Casimir bounds for a Heisenberg magnet on a graph of eleven sites and 14 bonds

Site i has spin sᵢ and spin vector Sᵢ (ħ = 1). Enclose the lowest eigenvalue E₀ of
  (a) H = S₁·S₂ + 4S₁·S₃ + 4S₂·S₄ + 2S₃·S₄ + 4S₃·S₅ + 2S₄·S₆ + S₄·S₇ + 2S₅·S₇ + S₆·S₈ + 2S₇·S₈ + S₇·S₉ + 4S₈·S₁₀ + S₉·S₁₀ + 4S₉·S₁₁, with spin 1 on sites 1, 2, 5, 6 and 9; 1/2 on sites 3, 4, 7, 8, 10 and 11
  (b) H = S₁·S₂ + S₁·S₃ + S₂·S₄ + S₃·S₄ + S₃·S₅ + S₄·S₆ + S₄·S₇ + S₅·S₇ + S₆·S₈ + S₇·S₈ + S₇·S₉ + S₈·S₁₀ + S₉·S₁₀ + S₉·S₁₁, with spin 1/2 on sites 1, 2, 4, 7, 8 and 10; 1 on sites 3, 5, 6, 9 and 11
  (c) H = S₁·S₂ + S₁·S₃ + S₂·S₄ + S₃·S₄ + S₃·S₅ + S₄·S₆ + S₄·S₇ + S₅·S₇ + S₆·S₈ + S₇·S₈ + S₇·S₉ + S₈·S₁₀ + S₉·S₁₀ + S₉·S₁₁, with spin 1 on sites 1, 2, 4, 5, 6, 8, 10 and 11; 1/2 on sites 3, 7 and 9

Bounds are rounded outwards (lower ones down, upper ones up). Percentages come from the rounded numbers as printed.

(a) Giving each term its own lowest eigenvalue, E₀ ≥ −127/4. Larger blocks can do better, and the addition of angular momenta solves some of them.

If the spins of two groups of sites add up to p ≥ q, the scalar product of their spin vectors is at least −q(p + 1). Allowing stars (a site with some of its neighbours), write H as the sum of the left sides in
  S₂·S₄ ≥ −(1/2)·2 = −1
  S₅·S₇ ≥ −1
  2S₈·S₁₀ ≥ −2·(1/2)·(3/2) = −3/2
  4S₉·S₁₁ ≥ −4·(1/2)·2 = −4
  S₂·(S₁ + S₄) ≥ −1·(5/2) = −5/2
  4S₃·(S₁ + S₅) ≥ −4·(1/2)·3 = −6
  S₄·(S₂ + S₃ + S₆) ≥ −(1/2)·(7/2) = −7/4
  S₄·(S₂ + S₃ + S₆ + S₇) ≥ −(1/2)·4 = −2
  S₇·(S₅ + S₈ + S₉) ≥ −7/4
  S₈·(S₆ + S₇ + S₁₀) ≥ −(1/2)·3 = −3/2
  S₁₀·(S₈ + S₉) ≥ −(1/2)·(5/2) = −5/4
The shared terms add up: 1 + 1 + 1 + 1 = 4 for S₂·S₄; 1 + 1 = 2 for S₅·S₇, S₃·S₄, S₄·S₆, S₇·S₈; 2 + 1 + 1 = 4 for S₈·S₁₀. So E₀ ≥ −97/4 = −24.25. Allowing bipartite blocks (two groups with every bond between them) gains nothing.

For an upper bound, take the state with
  S₁ + S₅ (spin 2) and S₃ + S₇ (spin 1) coupled to spin 1 down, with scalar product −3 and ⟨S₁ᶻ⟩ = ⟨S₅ᶻ⟩ = −3/4, ⟨S₃ᶻ⟩ = ⟨S₇ᶻ⟩ = 1/4
  S₄ and S₂ + S₆ (spin 2) coupled to spin 3/2 up, with scalar product −3/2 and ⟨S₂ᶻ⟩ = ⟨S₆ᶻ⟩ = 9/10, ⟨S₄ᶻ⟩ = −3/10
  S₉ and S₁₁ coupled to spin 1/2 down, with scalar product −1 and ⟨S₉ᶻ⟩ = −2/3, ⟨S₁₁ᶻ⟩ = 1/6
  the singlet S₈·S₁₀ = −3/4
In a group of sites at its largest spin p, Sᵢ acts as sᵢ/p times the group's spin, and an inner bond gives sᵢsⱼ. The moments follow from a rule: if spins p and q are coupled to total spin S with Sᶻ = S, the first has the mean z component [S(S+1) + p(p+1) − q(q+1)]/(2S + 2). A bond between separate factors of the state gives ⟨Sᵢᶻ⟩⟨Sⱼᶻ⟩. This gives ⟨H⟩ = (−3/4)·(9/10) + 4·(−3/4) + 4·(−3/4) + 2·(1/4)·(−3/10) + 4·(−3/4) + 2·(−3/4) + (−3/10)·(1/4) + 2·(−3/4) + (1/4)·(−2/3) + 4·(−3/4) + 4·(−1) = −301/15 ≤ −20.0666.

Hence −24.25 ≤ E₀ ≤ −20.0666, a gap of 21% of the trial energy's depth below the spectrum's mean (at 0). Numerically (uncertified) E₀ ≈ −22.3611, so the upper bound has 55% of the slack.

(b) Term by term, E₀ ≥ −59/4.

Allowing stars, write H as the sum of the left sides in
  S₁·(S₂ + S₃) ≥ −5/4
  S₄·(S₂ + S₃ + S₆ + S₇) ≥ −2
  S₅·(S₃ + S₇) ≥ −5/2
  S₈·(S₆ + S₇ + S₁₀) ≥ −3/2
  S₉·(S₇ + S₁₀ + S₁₁) ≥ −1·3 = −3
So E₀ ≥ −41/4 = −10.25. Allowing bipartite blocks gains nothing.

For an upper bound, take the state with
  S₁₀ + S₁₁ (spin 3/2) and S₉ coupled to spin 1/2 up, with scalar product −5/2 and ⟨S₉ᶻ⟩ = −1/3, ⟨S₁₀ᶻ⟩ = 5/18, ⟨S₁₁ᶻ⟩ = 5/9
  S₂ + S₃ + S₇ (spin 2) and S₁ + S₄ + S₅ (spin 2) coupled to spin 0, with scalar product −6
  S₆ and S₈ coupled to spin 1/2 up, with scalar product −1 and ⟨S₆ᶻ⟩ = 2/3, ⟨S₈ᶻ⟩ = −1/6
This gives ⟨H⟩ = −3/8 − 3/4 − 3/8 − 3/4 − 3/2 − 3/8 − 3/4 − 1 + (−1/6)·(5/18) − 5/6 − 5/3 = −1819/216 ≤ −8.4212.

Hence −10.25 ≤ E₀ ≤ −8.4212, a gap of 22% of the trial energy's depth below the spectrum's mean (at 0). Numerically E₀ ≈ −9.5921, so the upper bound has 64% of the slack.

(c) Term by term, E₀ ≥ −75/4.

Allowing stars, write H as the sum of the left sides in
  S₁·(S₂ + S₃) ≥ −5/2
  S₄·(S₂ + S₃ + S₆ + S₇) ≥ −1·4 = −4
  S₅·(S₃ + S₇) ≥ −1·2 = −2
  S₈·(S₆ + S₇ + S₁₀) ≥ −1·(7/2) = −7/2
  S₉·(S₇ + S₁₀ + S₁₁) ≥ −(1/2)·(7/2) = −7/4
So E₀ ≥ −55/4 = −13.75. Allowing bipartite blocks gains nothing.

For an upper bound, take the state with
  S₁ + S₄ + S₅ (spin 3) and S₂ + S₃ + S₇ (spin 2) coupled to spin 1 down, with scalar product −8 and ⟨S₁ᶻ⟩ = ⟨S₄ᶻ⟩ = ⟨S₅ᶻ⟩ = −2/3, ⟨S₂ᶻ⟩ = 1/2, ⟨S₃ᶻ⟩ = ⟨S₇ᶻ⟩ = 1/4
  S₁₁ and S₉ coupled to spin 1/2 up, with scalar product −1 and ⟨S₉ᶻ⟩ = −1/6, ⟨S₁₁ᶻ⟩ = 2/3
  S₆ + S₁₀ (spin 2) and S₈ coupled to spin 1 up, with scalar product −3 and ⟨S₆ᶻ⟩ = ⟨S₁₀ᶻ⟩ = 3/4, ⟨S₈ᶻ⟩ = −1/2
This gives ⟨H⟩ = −4/3 − 2/3 − 4/3 − 2/3 − 2/3 + (−2/3)·(3/4) − 2/3 − 2/3 − 3/2 + (1/4)·(−1/2) + (1/4)·(−1/6) − 3/2 + (−1/6)·(3/4) − 1 = −259/24 ≤ −10.7916.

Hence −13.75 ≤ E₀ ≤ −10.7916, a gap of 27% of the trial energy's depth below the spectrum's mean (at 0).